3-state Potts model on the bcc lattice, with J₁, J₂, J₃, J₄ and J₅

The infinite bcc lattice consists of the integer points (x, y, z) with all three coordinates even or all odd, with metric R² = x² + y² + z². Each site has one of 3 colours s, and H = Σ J δ(sᵢ, sⱼ), counting each pair once, with couplings labelled by symmetry class.

class | R² | example | pairs per site
1 | 3 | (0,0,0) to (1,1,1) | 4
2 | 4 | (0,0,0) to (2,0,0) | 3
3 | 8 | (0,0,0) to (2,2,0) | 6
4 | 11 | (0,0,0) to (3,1,1) | 12
5 | 12 | (0,0,0) to (2,2,2) | 4

Bound the ground-state energy per site, E₀, for (J₁, J₂, J₃, J₄, J₅) = (6, 3, 4, 1, −3), (−8, 6, −4, 1, 2) and (−3, −2, 2, 2, −1).

With spatial averages P = ⟨δ(sᵢ, sⱼ)⟩, the energy per site is E = 4J₁P₁ + 3J₂P₂ + 6J₃P₃ + 12J₄P₄ + 4J₅P₅. An inequality that holds in every state of a small cluster can be averaged over all the cluster's symmetry images. That makes it a linear constraint on these moments in any configuration, periodic or not. Below, a, b, c, … are the values on a cluster's sites, in order, and brackets give the classes of their pairs. Each step adds a constraint that the last optimum violates, and minimizes E again. The steps were picked from a wider search, with the final certificate known.

For (6, 3, 4, 1, −3), E = 24P₁ + 9P₂ + 24P₃ + 12P₄ − 12P₅. Term by term, E ≥ −12 at the moments (P₁, P₂, P₃, P₄, P₅) = (0, 0, 0, 0, 1).
On the tetrahedron a (0,0,0), b (2,0,0), c (1,−1,1), d (1,1,1) [ac, ad, bc, bd in class 1; ab, cd in 2], unit weights give ⟨Σ N²⟩ = 4 + 8P₁ + 4P₂ ≥ 4+1+1, or L₁ = −1 + 4P₁ + 2P₂ ≥ 0. Here N is the total weight of the sites of one colour, and 3 integers with a given sum have the least Σ N² when as equal as possible. It was −1 at the last optimum; now linear programming gives E ≥ −15/2 at (0, 1/2, 0, 0, 1).
On the right triangle a (0,0,0), b (2,2,0), c (0,0,2) [ac in 2; ab in 3; bc in 5], weights 1, 1, −1 give ⟨Σ N²⟩ = 3 − 2P₂ + 2P₃ − 2P₅ ≥ 1, or L₂ = 1 − P₂ + P₃ − P₅ ≥ 0. It was −1/2; now E ≥ −6 at (1/4, 0, 0, 0, 1).
On the tetrahedron a (0,0,−2), b (0,−2,0), c (−2,0,0), d (1,1,1) [ab, ac, bc in 3; ad, bd, cd in 4], unit weights give ⟨Σ N²⟩ = 4 + 6P₃ + 6P₄ ≥ 4+1+1, or L₃ = −1 + 3P₃ + 3P₄ ≥ 0. It was −1; now E ≥ −2 at (1/4, 0, 0, 1/3, 1).
On (−2,0,0), (1,1,1), (0,2,2) [bc in 1; ab in 4; ac in 5], weights −1, 1, 1 give ⟨Σ N²⟩ = 3 + 2P₁ − 2P₄ − 2P₅ ≥ 1, or L₄ = 1 + P₁ − P₄ − P₅ ≥ 0. It was −1/12; now E ≥ −1 at (1/4, 0, 0, 1/3, 11/12).
On the regular tetrahedron a (0,0,0), b (2,2,0), c (2,0,2), d (0,2,2) [all pairs in class 3], unit weights give ⟨Σ N²⟩ = 4 + 12P₃ ≥ 4+1+1, or L₅ = −1 + 6P₃ ≥ 0. It was −1; now E ≥ −1/2 at (1/6, 1/6, 1/6, 1/6, 1).
On a (0,0,0), b (2,0,0), c (0,2,0), d (2,2,0), e (1,−1,1), f (−1,1,1), g (1,1,1), k (1,1,3) [ae, af, ag, be, bg, cf, cg, dg in 1; ab, ac, bd, cd, eg, fg, gk in 2; ad, bc, ef, ek, fk in 3; ak, bf, bk, ce, ck, de, df, dk in 4], unit weights give ⟨Σ N²⟩ = 8 + 16P₁ + 14P₂ + 10P₃ + 16P₄ ≥ 9+9+4, or L₆ = −7 + 8P₁ + 7P₂ + 5P₃ + 8P₄ ≥ 0. It was −7/3; now E ≥ 9/2 at (0, 1/2, 1/6, 1/3, 2/3).
On a (0,0,0), b (0,2,0), c (2,2,0), d (0,0,2), e (2,0,2) [ab, ad, bc, de in 2; ac, ae, bd, ce in 3; be, cd in 5], weights 1, −1, 1, −1, 1 give ⟨Σ N²⟩ = 5 − 8P₂ + 8P₃ − 4P₅ ≥ 1, or L₇ = 1 − 2P₂ + 2P₃ − P₅ ≥ 0. It was −1/3; now E ≥ 19/4 at (5/16, 1/6, 1/6, 5/16, 1).
The certificate is E − 19/4 = 6L₄ + L₅ + (9/4)L₆ + (27/8)L₇ + (21/8)(1 − P₅), in which no term is negative. From above, a search of periodic cells suggests colour 1 at (0,0,0), (1,1,1); colour 2 at (0,2,0), (1,3,1), (1,1,3); otherwise colour 3, with periods (2,2,2), (2,−2,2), (−2,2,2) (8-site cell). Per cell 10 of 32, 4 of 24, 8 of 48, 30 of 96 and 32 of 32 pairs are alike, which matches the optimum, so E₀ = 19/4.
Relative to the ordering energy (a uniformly random configuration’s energy minus this one’s), 19 − 19/4 = 57/4, the gap went 118%, 86%, 75%, 47%, 40%, 37%, 1.8%, 0, and dropping one constraint reopens it to 12% (L₄), 7.0% (L₅), 37% (L₆) or 1.8% (L₇). For general couplings the multipliers are 2J₁ − 6J₄ on L₄, (J₂ + 2J₃ − J₁ − 3J₄)/2 on L₅, (J₁ + 3J₄)/4 on L₆, (7J₁ − 12J₂ + 21J₄)/8 on L₇ and (12J₂ + 27J₄ − 23J₁ − 32J₅)/8 on (1 − P₅). Varying J₅ alone, the proof holds for J₅ ≤ −75/32.

For (−8, 6, −4, 1, 2), E = −32P₁ + 18P₂ − 24P₃ + 12P₄ + 8P₅. With L₁ to L₇, E ≥ −56 at (1, 0, 1, 0, 0).
On (0,0,0), (2,0,0), (1,1,1) [ac, bc in 1; ab in 2], weights 1, 1, −1 give ⟨Σ N²⟩ = 3 − 4P₁ + 2P₂ ≥ 1, or L₈ = 1 − 2P₁ + P₂ ≥ 0. It was −1; now E ≥ −40 at (1/2, 0, 1, 0, 0).
On (−2,0,0), (0,2,0), (1,1,1) [bc in 1; ab in 3; ac in 4], weights 1, −1, 1 give ⟨Σ N²⟩ = 3 − 2P₁ − 2P₃ + 2P₄ ≥ 1, or L₉ = 1 − P₁ − P₃ + P₄ ≥ 0. It was −1/2; now E ≥ −34 at (1/2, 0, 1, 1/2, 0).
The certificate is E + 34 = 10L₈ + 12L₉ + 8P₂ + 12(1 − P₃) + 8P₅. Take colour 1 where x + y + z ≡ 0, 1 mod 4; otherwise colour 2 (4-site cell). Per cell 8 of 16, 0 of 12, 24 of 24, 24 of 48 and 0 of 16 pairs are alike, which matches the optimum, so E₀ = −34.
Relative to the ordering energy, −6 + 34 = 28, the gap went 79%, 21%, 0, and dropping one constraint reopens it to 36% (L₈) or 21% (L₉). As P₁ = 1/2 − (1/2)L₈ + (1/2)P₂, any configuration within ε of E₀ has 1/2 − (1/20)ε ≤ P₁ ≤ 1/2 + (1/16)ε.

For (−3, −2, 2, 2, −1), E = −12P₁ − 6P₂ + 12P₃ + 24P₄ − 4P₅. With L₁ to L₉, E ≥ −10 at (2/3, 1/3, 1/3, 0, 1).
On a (−1,−1,−1), b (0,0,0), c (2,0,0), d (0,2,0), e (1,1,1), f (0,0,2) [ab, be, ce, de, ef in 1; bc, bd, bf in 2; cd, cf, df in 3; ac, ad, af in 4; ae in 5], weights 1, −1, 1, 1, −1, 1 give ⟨Σ N²⟩ = 6 − 6P₁ − 6P₂ + 6P₃ + 6P₄ − 2P₅ ≥ 1+1, or L₁₀ = 2 − 3P₁ − 3P₂ + 3P₃ + 3P₄ − P₅ ≥ 0. It was −1; now E ≥ −270/37 at (62/111, 13/111, 38/111, 0, 1).
On a (0,0,0), b (2,0,0), c (0,2,0), d (1,1,1), e (3,1,1), f (1,3,1), g (0,0,2), k (2,2,2), l (1,1,3), with [ab] for δ(a, b), add these lines, whose means follow the arrows:
  [be] + [cf] + [dk] + [gl] − ([ad] + [bd] + [cd] + [dg] + [ek] + [fk] + [kl]) → −3P₁
  [ab] + [ac] + [ag] − ([de] + [df] + [dl]) → 0, in class 2
  [bc] + [bg] + [cg] + [ef] + [el] + [fl] − ([bk] + [ck] + [gk]) → 3P₃
  [ae] + [af] + [al] + [bf] + [bl] + [ce] + [cl] + [eg] + [fg] → 9P₄
  −[ak] → −P₅
Over 3⁹ states the least sum is 0, so L₁₁ = −3P₁ + 3P₃ + 9P₄ − P₅ ≥ 0. It was −61/37; now E ≥ −4 at (13/18, 4/9, 7/18, 1/9, 0).
The certificate is E + 4 = 2L₁₀ + 2L₁₁. Take colour 1 where x − z ≡ 0 mod 3; colour 2 for 2; otherwise colour 3 (3-site cell). Per cell 6 of 12, 3 of 9, 3 of 18, 6 of 36 and 6 of 12 pairs are alike, and the moments are (1/2, 1/3, 1/6, 1/6, 1/2), so E₀ = −4.
Relative to the ordering energy, 14/3 + 4 = 26/3, the gap went 69%, 38%, 0, and dropping one constraint reopens it to 37% (L₁₀) or 38% (L₁₁). The simpler choice of colour 1 where x ≡ 0 mod 2; otherwise colour 2 (2-site cell) has moments (0, 1, 1, 0, 1), so the certificate's nonzero terms are L₁₀ = 1 and L₁₁ = 2, and it lies 2·1 + 2·2 = 6 above the lower bound.

The searches whose results were kept took 0.3 s, with candidate clusters and inequalities already listed.